Pairing of 18 active neutrons in orbits of a spherical Nilsson potential: quasi-spin bounds

Above a frozen core, the model keeps six levels (2s1/2, 1d3/2, 0h11/2, 1f7/2, 0h9/2, 2p3/2) at ε = 0, 0.4, 1.5, 5.5, 6.8, 8.1 MeV, with room for Ω = 1, 2, 6, 4, 5, 2 time-reversed pairs. All 18 neutrons are paired (seniority 0). With p_j pairs in level j, and S₊ = Σ S_j₊ creating a pair in any state,
H = 0.8 p₂ + 3 p₃ + 11 p₄ + 13.6 p₅ + 16.2 p₆ − G S₊S₋, G = 0.6 MeV.
Bound the lowest energy E in this sector.

Bounds are rounded outwards (lower ones down, upper ones up), and the terms that go into them to the safe side. Gaps come from the printed numbers, unless stated otherwise.

The levels are quasi-spins 1/2, 1, 3, 2, 5/2, 1, with S_j₊S_j₋ = p_j(Ω_j − p_j + 1). The Fermi sea p = (1, 2, 6, 0, 0, 0) gives E ≤ 19.6 − 0.6·(1·1 + 2·1 + 6·1) = 14.2. The total quasi-spin is ≤ 10, so its Casimir gives S₊S₋ ≤ 9·12 = 108 and E ≥ 19.6 − 0.6·108 = −45.2. The state φ that attains 108 fills each level to 9/20, and has energy (9/20)·164 − 64.8 ≤ 9.00.

Cauchy–Schwarz. With weights w = 0.09, 0.13, 0.31, 0.18, 0.2, 0.09 of sum 1, S₊S₋ ≤ Σ S_j₊S_j₋/w_j, so H ≥ Σ f_j(p_j) with convex f_j:
f₁ = −(0.6/0.09) p(2 − p), increments −6.67
f₂ = 0.8 p − (0.6/0.13) p(3 − p), increments −8.43, 0.80
f₃ = 3 p − (0.6/0.31) p(7 − p), increments −8.61, −4.74, −0.87, 3.00, 6.87, 10.74
f₄ = 11 p − (0.6/0.18) p(5 − p), increments −2.33, 4.33, 11.00, 17.67
f₅ = 13.6 p − (0.6/0.2) p(6 − p), increments −1.40, 4.60, 10.60, 16.60, 22.60
f₆ = 16.2 p − (0.6/0.09) p(3 − p), increments 2.87, 16.20
The 9 smallest increments end at 2.87 (next: 3.00) and give p = (1, 2, 3, 1, 1, 1), so E ≥ −6.667 − 7.631 − 14.226 − 2.334 − 1.4 + 2.866 ≥ −29.40.

Pair vibrations (RPA). Close the lowest three levels, with nine pairs and energy 19.6. Let b = S_j₋/√Ω_j above and S_j₊/√Ω_j below. Then b†b is at most the number of excitations and [b, b†] ≤ 1, so Bogoliubov's sum of squares for true bosons, if stable, still bounds H from below. Give the bosons the coupling 0.25, and bound the other 0.35 of G by the Casimir. The modes solve
1/z + 2/(z − 0.8) + 6/(z − 3) + 4/(11 − z) + 5/(13.6 − z) + 2/(16.2 − z) = 1/0.25.
At z = 6.576 the left side is at most 0.1520682 + 0.3462604 + 1.6778524 + 0.9041592 + 0.7118452 + 0.2078138 < 1/0.25, so this chemical potential is stable, and the roots below that are ≤ 0.123, 1.166 and 6.576. Their shifts from the closed levels give the zero-point energy, so E ≥ 19.6 − (0.123 − 0) − (1.166 − 0.8) − (6.576 − 3) − 0.35·108 ≥ −22.27.

Barta. No off-diagonal element of H is positive, so E is at least the least local energy Hψ/ψ of any ψ > 0. With the amplitude Π x_j^p_j on each placement of the 9 pairs, Hψ/ψ = Σ 2ε_j p_j − G[9 + (Σ p_j/x_j)(Σ (Ω_j − p_j) x_j)]. For x = 1, 1, 1, 0.48, 0.42, 0.37, the five lowest of the 427 fillings p and the highest are
(0, 0, 0, 4, 5, 0): 112 − 0.6·(9 + 20.239·9.74) ≥ −11.68
(0, 0, 0, 4, 4, 1): 114.6 − 0.6·(9 + 20.56·9.79) ≥ −11.57
(1, 2, 6, 0, 0, 0): 19.6 − 0.6·(9 + 9·4.76) ≥ −11.51
(0, 0, 0, 4, 3, 2): 117.2 − 0.6·(9 + 20.882·9.84) ≥ −11.49
(0, 0, 0, 3, 5, 1): 117.2 − 0.6·(9 + 20.8575·9.85) ≥ −11.47
(0, 0, 6, 0, 1, 2): 64 − 0.6·(9 + 13.787·6.6) ≥ 4.00
So E ≥ −11.68.

Two-level pieces. Write H as a sum of five pieces, each with one step of the spectrum and a share of G, so that E is at least the sum of their minima. With q pairs above level k, a piece is tridiagonal in q, for two quasi-spins that Perron–Frobenius makes maximal.
k | piece | quasi-spins | q | lowest ≥
1 | 0.8 q − 0.006 S₊S₋ | 1/2, 19/2 | 8 to 9 | 5.813
2 | 2.2 q − 0.048 S₊S₋ | 3/2, 17/2 | 6 to 9 | 9.334
3 | 8 q − 0.42 S₊S₋ | 9/2, 11/2 | 0 to 9 | −15.701
4 | 2.6 q − 0.12 S₊S₋ | 13/2, 7/2 | 0 to 7 | −7.836
5 | 2.6 q − 0.006 S₊S₋ | 9, 1 | 0 to 2 | −0.543
Piece 1 has diagonal (5.818, 6.606) and off-diagonal −0.006·(√99). Shifted by −5.813, its pivots are 0.00500, 0.080 > 0.
Piece 2 has diagonal (9.6, 11.512, 13.616, 15.912) and off-diagonal −0.048·(√231, √320, √243). Shifted by −9.334, its pivots are 0.266, 0.177, 0.120, 1.9 > 0.
Piece 5 has diagonal (−0.54, 2.06, 4.684) and off-diagonal −0.006·(√180, √176). Shifted by 0.543, its pivots are 0.00300, 0.443, 5.2 > 0.
Summing all five, E ≥ −8.94.

The projected BCS state (S₁₊ + 0.94 S₂₊ + 0.78 S₃₊ + 0.37 S₄₊ + 0.3 S₅₊ + 0.25 S₆₊)⁹|0⟩/9! has a squared norm of about 5.00, the t⁹ coefficient of (1 + t) (1 + 0.8836 t)² (1 + 0.6084 t)⁶ (1 + 0.1369 t)⁴ (1 + 0.09 t)⁵ (1 + 0.0625 t)². It has ⟨p⟩ ≈ 0.782, 1.52, 4.08, 1.21, 1.09, 0.320 and, from unrounded values, Σ 2ε_j⟨p_j⟩ ≤ 46.7611 and ⟨S₊S₋⟩ ≥ 85.8564, so E ≤ 46.7611 − 0.6·85.8564 ≤ −4.752. Barta's least and greatest local energies Hψ/ψ for a converged ψ > 0 (427 components, 30 ms) give −4.793 ≤ E ≤ −4.792, with ⟨p⟩ ≈ 0.782, 1.52, 4.09, 1.21, 1.08, 0.316. That upper bound is a gain of 18.992 MeV on the sea, of which this projected state misses 0.21%.

The column G = 0.6 gives the gap from each lower bound above to −4.792, as a share of that gain. The other two use their own gains, and retuned, unrounded bounds.
method | G = 0.15 | G = 0.6 | G = 2.4 | time
Casimir | 4965% | 213% | 27% | <1 ms
Cauchy–Schwarz | 952% | 130% | 54% | 80 ms
bosons | 6.8% | 92% | 15% | 0.2 s
Barta | 543% | 36% | 1.2% | 40 ms
two-level pieces | 50% | 22% | 0.91% | 0.2 s